Choosing moments to bound the energy of a ring of 9 sites in the attractive Hubbard model

The nine sites have one orbital each, and the nine bonds are 1–2–…–9 and 1–9. The Hamiltonian is H = −t Σ hᵢⱼ + U Σ nᵢ↑nᵢ↓, where hᵢⱼ = Σσ (c†ᵢσ cⱼσ + h.c.) hops along a bond. Here t = 1 and U = −4, so energies are in units of t.

E₀ is the lowest energy of this finite lattice model with nine electrons. Which of 10 families of constraints raise a lower bound on it most cheaply?

Bounds are rounded outwards (lower ones down, upper ones up). Unless stated otherwise, gaps and percentages come from the printed numbers.

The one-electron levels are −2, −1.532 (twice), −0.347 (twice), 1 (twice) and 1.879 (twice), so nine free electrons leave an open shell, with three in the two orbitals at −0.347, at a total of −11.17. With the interaction, the best determinant found gives E₀ ≤ −21.049, and a Lanczos vector of spin 1/2 over 15,876 determinants gives E₀ ≤ −22.337. Their difference, 1.288, serves as the correlation energy.

A ground state chosen with total Sᶻ = ½ makes the matrix ⟨A†B⟩ positive semidefinite for A, B in any list of operators, and has ⟨A†(Σnᵢ − 9)⟩ = ⟨A†(Sᶻ − ½)⟩ = 0, so the least ⟨H⟩ under these conditions is a lower bound. The first list has 1, cᵢσ, nᵢ, nᵢ↑nᵢ↓, cᵢ↑cᵢ↓, the spins Sᵢ and their adjoints. Averaging over the 18 permutations of the sites that preserve H leaves 43 unknown moments, and the bound is −27.171, which up to rounding is the free value plus U for four pairs. No state has the optimal moments found. They make site 1 empty, single and double with probabilities p₀ = 0.445, p₁ = 0.111 and p₂ = 0.444, for which Cauchy–Schwarz limits √(⟨h₁₂⟩² + ⟨h₁₉⟩²) to √(8p₁)(√p₀ + √p₂) = 1.26, yet they have √(1.241² + 1.241²) = 1.76.

At site 1 the equations of motion are
  [c₁↑, H] = −c₂↑ − c₉↑ − 4n₁↓c₁↑,
  [n₁↓c₁↑, H] = −4n₁↓c₁↑ − (n₁↓c₂↑ − S⁻₁c₂↓ + c†₂↓c₁↑c₁↓) − (n₁↓c₉↑ − S⁻₁c₉↓ + c†₉↓c₁↑c₁↓).
They suggest some of these 10 candidates, each taken together with adjoints, spin-rotated images and i ↔ j:
- Hubbard operators: nᵢ↓cᵢ↑ on the 9 sites
- hops: Σσ c†ᵢσ cⱼσ on the 9 bonds
- singlet pairs: cᵢ↑cⱼ↓ − cᵢ↓cⱼ↑ on the 9 bonds
- spin-dressed electrons: Sᶻᵢcⱼ↑ + S⁻ᵢcⱼ↓ on the 9 bonds
- charge-dressed electrons: nᵢcⱼ↑ on the 9 bonds
- pair-dressed holes: c†ⱼ↓cᵢ↑cᵢ↓ on the 9 bonds
- electron triples: cᵢ↑cᵢ↓cⱼ↑ on the 9 bonds
- exchange operators: Sᵢ·Sⱼ on the 9 bonds
- distant charge dressings: nᵢcₖ↑ on the 9 pairs i, k two bonds apart
- two-site density matrices: ρ ⪰ 0 on the 9 bonds

Each round tries every candidate left. The table gives the share of the remaining gap that it closes, and in brackets the moments that it adds. Of those that close at least 2% and a third of the round's largest share, the best per added moment is kept. A row ends when its family is kept. We stop after six rounds. Figures for sets whose bounds aren't printed use unrounded values.

candidate | round 1 | round 2 | round 3 | round 4 | round 5 | round 6
Hubbard operators | 77% (16) | 66% (12)
hops | 32% (22) | 23% (20) | 3% (20) | 0% (19) | 0% (18) | 0% (16)
singlet pairs | 0% (9) | 25% (8) | 3% (8) | 0% (8) | 0% (7) | 0% (6)
spin-dressed electrons | 44% (43) | 22% (39) | 5% (53) | 12% (78) | 11% (103)
charge-dressed electrons | 0% (42) | 19% (38) | 20% (52)
pair-dressed holes | 0% (39) | 21% (37) | 12% (51) | 30% (74)
electron triples | 0% (32) | 4% (28) | 0.3% (28) | 0% (24) | 1% (18) | 0.4% (18)
exchange operators | 0% (16) | 0% (16) | 0% (16) | 0% (16) | 0% (16) | 0% (15)
distant charge dressings | 0% (42) | 6% (42) | 14% (52) | 13% (73) | 7% (96) | 10% (120)
two-site density matrices | 38% (4)

round | added | moments | largest block | seconds for the kept set | E₀ ≥ | gap/correlation energy
1 | two-site density matrices | 47 | 14 | 0.04 | −25.347 | 234%
2 | Hubbard operators | 59 | 14 | 0.06 | −23.371 | 80%
3 | charge-dressed electrons | 111 | 19 | 0.09 | −23.165 | 64%
4 | pair-dressed holes | 185 | 28 | 0.1 | −22.913 | 45%
5 | spin-dressed electrons | 288 | 37 | 0.3 | −22.848 | 40%
6 | distant charge dressings | 408 | 46 | 0.8 | −22.796 | 36%

The singlet pairs work together with the two-site density matrices: they raise the bound by under 0.001 in round 1, but by 0.756 in round 2. Once the Hubbard operators are in, the gain from singlet pairs falls from 0.756 to 0.031. Leaving one family out of the final set multiplies its gap by 1.00 (two-site density matrices), 3.3 (Hubbard operators), 1.46 (charge-dressed electrons), 1.33 (pair-dressed holes), 1.17 (spin-dressed electrons) and 1.11 (distant charge dressings).

Here are some uncertified moments of the optima found, beside the symmetry-averaged trial state's. Some spin correlations are left out.

moment | round 1 | round 2 | round 6 | trial state
⟨n₁↑n₁↓⟩ | 0.394 | 0.378 | 0.374 | 0.364
⟨h₁₂⟩ | 1.241 | 1.085 | 1.035 | 1.024
⟨S₁·S₂⟩ | – | – | −0.061 | −0.060

The mean occupations per one-electron orbital, each rounded on its own, are:

level | round 1 | round 2 | round 6 | trial state
−2.000 | 2.000 | 1.929 | 1.860 | 1.851
−1.532 | 2.000 | 1.896 | 1.850 | 1.817
−0.347 | 1.500 | 1.299 | 1.342 | 1.385
1.000 | 0.000 | 0.270 | 0.239 | 0.219
1.879 | 0.000 | 0.071 | 0.140 | 0.154

With the multipliers checked in interval arithmetic, the families kept give −22.796 ≤ E₀ ≤ −22.337. For other values of U, here is the bracket with the first list and Hubbard operators, and the share of it that one more family closes.

U | −8 | −2 | 1 | 2 | 4 | 8 | 16
E₀ ≤ | −36.511 | −16.216 | −9.108 | −7.391 | −5.016 | −2.859 | −1.489
E₀ ≥ | −38.051 | −16.802 | −9.365 | −7.962 | −5.932 | −3.708 | −2.001
hops | 0% | 0% | 0% | 0% | 0% | 0% | 0%
singlet pairs | 0% | 0% | 0% | 0% | 0% | 0% | 0%
spin-dressed electrons | 12% | 6% | 43% | 44% | 45% | 48% | 49%
charge-dressed electrons | 32% | 19% | 10% | 12% | 14% | 10% | 4%
pair-dressed holes | 23% | 12% | 8% | 5% | 5% | 4% | 2%
electron triples | 0% | 0% | 0% | 0% | 0% | 0% | 0%
exchange operators | 0% | 0% | 0% | 0% | 0% | 0% | 0%
distant charge dressings | 17% | 18% | 13% | 9% | 4% | 1% | 0.1%
two-site density matrices | 30% | 0% | 0% | 0% | 0% | 0% | 0%